Temple–Kato bounds from the top down for a Coulomb-plus-linear potential in three dimensions

A particle in three dimensions has H = −∇² + V with V = 2r − 10/r (ħ²/2m = 1). E₀ < E₁ < … are its levels with angular momentum ℓ = 1. Starting from a crude lower bound on E₂, enclose E₁ and then E₀.

Bounds are rounded outwards (lower ones down, upper ones up), and energy variances are rounded up. Gaps and percentages come from the rounded numbers as printed.

Writing ψ = rYf(r), with Y a spherical harmonic, makes f a radial function in 5 dimensions, with ∇²f = f″ + 4f′/r and weight r⁴.

The Coulomb potential V₀ = −16/r has levels eₙ = −64/(n + 2)². Since
  r(V − V₀ − 48/7) = 2r² − 48r/7 + 6 = 2(r − 12/7)² + 6/49 ≥ 0
min–max gives E₂ ≥ −4 + 48/7 = 20/7.

Write η for a state's mean energy and σ² for its variance. For χ = (r − 1)φ with φ = e^(−2r), (H − 2)χ = (2r² − 8r + 8 − 2/r)φ. Averaging over the normalized φ², ⟨rⁿ⁺¹⟩/⟨rⁿ⟩ = (n + 5)/4, so ⟨1/r²⟩ = 4/3, ⟨1/r⟩ = 1, ⟨r⟩ = 5/4, ⟨r²⟩ = 15/8, ⟨r³⟩ = 105/32 and ⟨r⁴⟩ = 105/16. Then
  ‖χ‖² = ⟨r² − 2r + 1⟩ = 15/8 − 5/2 + 1 = 3/8
  (χ, (H − 2)χ) = ⟨2r³ − 10r² + 16r − 10 + 2/r⟩ = 105/16 − 75/4 + 20 − 10 + 2 = −3/16
  ‖(H − 2)χ‖² = ⟨4r⁴ − 32r³ + 96r² − 136r + 96 − 32/r + 4/r²⟩ = 105/4 − 105 + 180 − 170 + 96 − 32 + 16/3 = 7/12
so η₁ = 2 + (−3/16)/(3/8) = 3/2 and σ₁² = (7/12)/(3/8) − (1/2)² = 47/36. As (H − E₁)(H − 20/7) ≥ 0, E₁ ≥ 3/2 − (47/36)/(20/7 − 3/2) = 92/171 > 0.538.

Now E₁ ≥ 1/2 serves in Temple's inequality for the lowest level. For f = φ = e^(−8r/3), (H + 64/9)f = (2r + 2/(3r))φ. Averaging over the normalized φ², ⟨rⁿ⁺¹⟩/⟨rⁿ⟩ = 3(n + 5)/16, so ⟨1/r²⟩ = 64/27, ⟨1/r⟩ = 4/3, ⟨r⟩ = 15/16 and ⟨r²⟩ = 135/128. Then
  (f, (H + 64/9)f) = ⟨2r + 2/(3r)⟩ = 15/8 + 8/9 = 199/72
  ‖(H + 64/9)f‖² = ⟨4r² + 8/3 + 4/(9r²)⟩ = 135/32 + 8/3 + 256/243 = 61733/7776
so η = −64/9 + 199/72 = −313/72 and σ² = 61733/7776 − (199/72)² < 0.3. Thus E₀ ≥ −313/72 − 0.3/(1/2 + 313/72) > −4.410.

Since E₀ ≤ −313/72, also (H + 313/72)(H − E₁) ≥ 0, and χ gives Kato's E₁ ≤ 3/2 + (47/36)/(3/2 + 313/72) = 1451/842 < 1.724.

So −4.410 ≤ E₀ ≤ −4.347, a gap of 0.80% of the kinetic energy (7.89). Numerically (uncertified) E₀ ≈ −4.3918. On the same scale the lower bound misses it by 0.23%, and the upper by 0.57%. The interval 0.538 ≤ E₁ ≤ 1.724, around the numerical 1.2544, is 21% of the numerical spacing.